Delsarte–Yudin bounds for 60 particles on the sphere S² with the Riesz repulsion 1/r^(3/2)

N = 60 classical particles lie on the unit sphere in ℝ³, and r is the chord between two. The energy E sums 1/r^(3/2) over all 1770 pairs, and E₀ is its minimum.

Bounds are rounded outwards (lower ones down, upper ones up). Gaps come from the printed bounds, and shares of the gap are rounded so that they add up.

With t = x·y = 1 − r²/2, a pair has f(t) = 1/(2 − 2t)^(3/4). The zonal polynomials of S² are P₁ = t, P₂ = (3t² − 1)/2, P₃ = (5t³ − 3t)/2, P₄ = (35t⁴ − 30t² + 3)/8, P₅ = (63t⁵ − 70t³ + 15t)/8, P₆ = (231t⁶ − 315t⁴ + 105t² − 5)/16, P₇ = (429t⁷ − 693t⁵ + 315t³ − 35t)/16, … By the addition theorem, each structure factor S_k = 1 + (1/30) Σ_pairs P_k(t) is a sum of squares. For h = Σ c_k P_k,
E = 1800 c₀ − 30 h(1) + Σ_pairs (f − h) + 30 Σ_(k≥1) c_k S_k,
so E₀ ≥ 1800 c₀ − 30 h(1) if h ≤ f and c₁, c₂, … ≥ 0.

Where should h touch f? The uniform moments are ⟨t^j⟩ = 0, 1/3, 0, 1/5, 0, 1/7, 0, 1/9, 0, … If S₁ to S_m vanished, a particle's 59 partners would have Σ t^j = 60⟨t^j⟩ − 1 = −1, 19, −1, 11, −1, 53/7, −1, 17/3, −1, … up to j = m. Rule m, the Gauss or Radau quadrature for these sums, puts w partners at each root t of a polynomial. As f's derivatives are nonnegative, its Hermite interpolant there is an h ≤ f. Each has c_k ≥ 0, and proves E₀ ≥ 30 Σ w f. The last column is the rule's own 1 + Σ w P_(m+1)(t), which no real configuration can make negative. The table skips some m, and its entries are calculated from the unrounded t and w.
m | polynomial | t (w) | f(t) | lower bound | S_(m+1)
1 | 59t + 1 | −0.017 (59) | 0.5872 | 1039 | −28
2 | (t + 1)(29t − 9) | −1 (14.74), 9/29 (44.26) | 0.3536, 0.7857 | 1199 | −31
3 | 28t² + t − 9 | −0.585 (29.45), 0.549 (29.55) | 0.4209, 1.081 | 1330 | −21
4 | (t + 1)(45t² − 16t − 9) | −1 (6.54), −0.303 (30.17), 0.659 (22.3) | 0.3536, 0.4874, 1.333 | 1401 | −22
6 | (t + 1)(14t³ − 5t² − 6t + 1) | −1 (3.67), −0.585 (19.3), 0.155 (22.81), 0.787 (13.23) | 0.3536, 0.4210, 0.6748, 1.894 | 1495.9 | −18
7 | 77t⁴ + 7t³ − 63t² − 3t + 6 | −0.865 (10.18), −0.356 (19.09), 0.308 (19.14), 0.822 (10.59) | 0.3726, 0.4731, 0.7836, 2.169 | 1523.9 | −14
10 | (t + 1)(231t⁵ − 63t⁴ − 210t³ + 42t² + 35t − 3) | −1 (1.6), −0.811 (9.21), −0.415 (14), 0.081 (15.09), 0.547 (12.29), 0.870 (6.81) | 0.3536, 0.3809, 0.4583, 0.6335, 1.077, 2.747 | 1559.97 | −9.9
12 | (t + 1)(1287t⁶ − 132t⁵ − 1485t⁴ + 120t³ + 405t² − 20t − 15) | −1 (1.12), −0.866 (6.59), −0.575 (10.56), −0.184 (12.56), 0.237 (12.28), 0.612 (9.9), 0.880 (5.97) | 0.3536, 0.3724, 0.4229, 0.5239, 0.7280, 1.209, 2.908 | 1565.47 | −3.4
13 | degree 7 | −0.960 (3.07), −0.792 (6.94), −0.506 (10.07), −0.137 (11.79), 0.260 (11.65), 0.618 (9.58), 0.880 (5.9) | 0.3589, 0.3839, 0.4375, 0.5402, 0.7449, 1.225, 2.921 | 1565.81 | 5.0
At m = 14, the rule has a root outside (−1, 1). Rule 13 has S₁₅ = 13, S₁₆ = −4.5, S₁₇ = −3.6, S₁₈ = 1.9, S₁₉ = −1.1.

For an explicit h of degree 6, round the nodes to −1, −0.6, −0.6, 0.2, 0.2, 0.8, 0.8 (doubled where h is tangent). Calculated unrounded and shown to 4 decimals, f's divided differences are
order 0: 0.3536, 0.418, 0.418, 0.7029, 0.7029, 1.9882, 1.9882
order 1: 0.161, 0.1959, 0.3562, 0.659, 2.1421, 7.4557
order 2: 0.0872, 0.2004, 0.3785, 2.4718, 8.856
order 3: 0.0943, 0.2227, 1.4952, 10.6402
order 4: 0.107, 0.909, 6.5322
order 5: 0.4455, 4.0166
order 6: 1.9839
h = 0.3536 + 0.161(t + 1) + 0.0872(t + 1)(t + 0.6) + 0.0943(t + 1)(t + 0.6)² + 0.107(t + 1)(t + 0.6)²(t − 0.2) + 0.4455(t + 1)(t + 0.6)²(t − 0.2)² + 1.9839(t + 1)(t + 0.6)²(t − 0.2)²(t − 0.8)
= 0.5767 + 0.5745t + 0.4535t² − 0.8628t³ − 0.5194t⁴ + 2.4294t⁵ + 1.9839t⁶
= 0.9074 + 1.098 P₁ + 0.9502 P₂ + 0.7346 P₃ + 0.4996 P₄ + 0.3085 P₅ + 0.1374 P₆.
Here f − h = (t + 1)(t + 0.6)²(t − 0.2)²(t − 0.8)² f⁽⁷⁾(ξ)/5040 ≥ 0, h(1) = 4.636 and E₀ ≥ 1494.

Rule 13 violates S₁₆ ≥ 0. Linear programs go further, with h ≤ f proved in interval arithmetic.
degree | k > 13 held at S_k ≈ 0 | nearest shells t (w) with w ≥ 0.01, uncertified | lower bound | next S_k ≤ −0.002 (k ≤ 36) | seconds
16 | 16 | 0.262 (11.55), 0.619 (9.55), 0.88 (5.9) | 1565.83 | S₁₇ = −8.0 | 0.09
17 | 16, 17 | 0.272 (11.07), 0.621 (9.45), 0.88 (5.89) | 1565.88 | S₁₈ = −7.0 | 0.1
18 | 16, 17, 18 | 0.294 (9.63), 0.623 (9.27), 0.881 (5.87) | 1565.95 | S₁₉ = −7.3 | 0.1
19 | 16, 17, 18, 19 | 0.354 (5.83), 0.628 (8.93), 0.881 (5.84) | 1566.02 | S₂₀ = −6.3 | 0.1
36 | 16, 17, 18, 19, 20, 21, 22, 23, 27, 31, 32, 33, 34, 35, 36 | 0.558 (5.28), 0.661 (5.07), 0.882 (5.76) | 1566.22 | – | 0.3

The best of 1000 numerical descents has, numerically, the point group D3, 10 kinds of site and the Delaunay coordinations 5 (×12), 6 (×48), with t from −1 to 0.899. Its verified energy gives 1566.22 ≤ E₀ ≤ 1567.58. Random positions average 2503.2, so the correlation energy (the amount that the upper bound saves) is 935.6. Relative to the correlation energy, the gap is 56% at degree 1, 39% at 2, 25% at 3, 18% at 4, 7.7% at 6, 4.7% at 7, 0.81% at 10, 0.23% at 12, 0.19% at 13, 0.19% at 16, 0.18% at 17, 0.17% at 18, 0.17% at 19 and 0.15% at 36.

Of the remaining gap of 1.36, Σ (f − h) supplies 41.4% (all shares are uncertified, and from unrounded values). Here the trial's pairs are assigned to the relaxed optimum's nearest shell in t, for the first 7 of 15:
r | partners, relaxed | partners, trial | share of gap
0.487 | 5.76 | 5.8 | 38.5%
0.824 | 5.07 | 5.1 | 2.6%
0.941 | 5.28 | 5.3 | 0.2%
1.119 | 0.11 | 1.5 | under 0.1%
1.209 | 8.42 | 7.5 | under 0.1%
1.333 | 4.25 | 4 | under 0.1%
1.480 | 1.92 | 2.7 | under 0.1%
The S_k supply 58.6%, with 21.1% from those that the next table leaves out. Forbidding P_k at degree 36 adds the last column to the relative gap. A 0 means zero within the solvers' tolerance.
k | c_k | relaxed S_k | trial S_k | share of gap | loss
1 | 1.33 | 0 | 0 | 0% | 90%
2 | 1.30 | 0 | 5.9×10⁻⁷ | under 0.1% | 51%
10 | 0.106 | 0 | 0.044 | 10.5% | 1.1%
11 | 0.0535 | 0 | 0.012 | 1.4% | 0.56%
12 | 0.0217 | 0 | 0.20 | 9.6% | 0.16%
13 | 0.00561 | 0 | 0.87 | 10.9% | 0.021%
14 | 0 | 9.2 | 8.4 | 0% | 0
15 | 0 | 3.0 | 0.99 | 0% | 0
16 | 0.00223 | 0 | 1.0 | 5.1% | 0.022%

No slack term can exceed the gap, so a ground state has every r ≥ 0.27 (by interval bounds on the last f − h; the trial's least is 0.450) and S₁ ≤ 1.36/(30c₁) ≤ 0.035, or |Σx| ≤ 1.5.